Temple and Schur bounds for Fe₄ as a sulfide-bridged cubane

Sites 1, 4 are Fe²⁺ (s = 2); sites 2, 3 are Fe³⁺ (s = 5/2). H = Σ J Sᵢ·Sⱼ over 6 bonds (model values, cm⁻¹):
J = 250 on 3–4
J = 200 on 1–2, 1–3, 2–4
J = 170 on 2–3
J = 70 on 1–4
Bound E(S), the lowest energy of total spin S, and find the ground state's spin.

Bounds are rounded outwards (lower ones down, upper ones up), and the squared elements w and the terms of Schur's sum are rounded up. Errors and differences come from the printed numbers.

With S(…) summing spins, H is H₀ = 70 S₁·S₄ + 170 S₂·S₃ + 200 S(1,4)·S(2,3) plus V = 50 S₃·S₄. If S(1,4) and S(2,3) have spins a and b, H₀ has Kambe's levels ε = −65 a(a+1) − 15 b(b+1) + 100 S(S+1) − 1907.5. Also 50 S₃·S₄ ≥ −50×2×(5/2 + 1) = −350.

By Weyl, a sector's nth level is at least its nth ε − 350; ρ is this bound for n = 2. Its first Kambe state has ⟨H⟩ = η ≥ E, where each bond of V adds J × projection factors × the dot product of the groups it joins. V's squared elements w to other states follow from 6j symbols, and only nonzero ones are listed. Temple gives E ≥ η − Σw/(ρ − η) if η < ρ. The Schur complement gives E ≥ L if L < ρ and Σ w/(ε − 350 − L) ≤ η − L.

S = 0, 5 multiplets: (a, b) = (4, 4) at ε = −3507.5, (3, 3) at −2867.5, (2, 2) at −2387.5, (1, 1) at −2067.5, …
  η = −3507.5 + 50×(1/2)×(1/2)×(−20) = −3757.5, and ρ = −3217.5.
  To (3, 3) at −2867.5: w = 50²×20/7 < 7143
  Temple: E ≥ −3757.5 − 7143/540 ≥ −3770.73.
  Schur: L = −3770.42 works, as 7143/552.92 ≤ 12.919 ≤ 12.92.

S = 1, 13 multiplets: (a, b) = (4, 5) at ε = −3457.5, (4, 4) at −3307.5, (4, 3) at −3187.5, (3, 4) at −2787.5, …
  η = −3457.5 + 50×(1/2)×(1/2)×(−24) = −3757.5, and ρ = −3657.5.
  To (4, 4) at −3307.5: w = 50²×11/36 < 763.9
  To (3, 4) at −2787.5: w = 50²×55/36 < 3820
  Temple: E ≥ −3757.5 − 4583.9/100 ≥ −3803.34.
  Schur: L = −3770.31 works, as 763.9/112.81 + 3820/632.81 ≤ 6.772 + 6.037 = 12.809 ≤ 12.81.

Diagonalization certifies −3767.2021 ≤ E(0) ≤ −3767.2020. Errors from that upper end, relative to η − E ≈ −3757.5 + 3767.202 = 9.702, with Schur and Ritz keeping the lowest Kambe states exactly:
  Weyl: ≥ −3857.5 (931%)
  Temple: ≥ −3770.73 (36%)
  1 state: ≥ −3770.42 (33%), ≤ −3757.5 (100%)
  2 states: ≥ −3767.247 (0.46%), ≤ −3767.02 (1.9%)
  3 states: ≥ −3767.2026 (<0.01%), ≤ −3767.1997 (0.024%)
Second-order perturbation theory, −3757.5 − 7143/640 ≈ −3768.66, is too low by 15% of η − E.

For other spins Weyl gives E(2) ≥ −3407.5 from (4, 5), E(3) ≥ −2807.5 from (4, 5), E(4) ≥ −2007.5 from (4, 5), and no less for the rest. That leaves S = 0 and 1 open. With every sector diagonalized, E(0) ≤ −3767.202 and any other spin has E ≥ −3765.545, so 0 is lowest, by at least 1.657 cm⁻¹.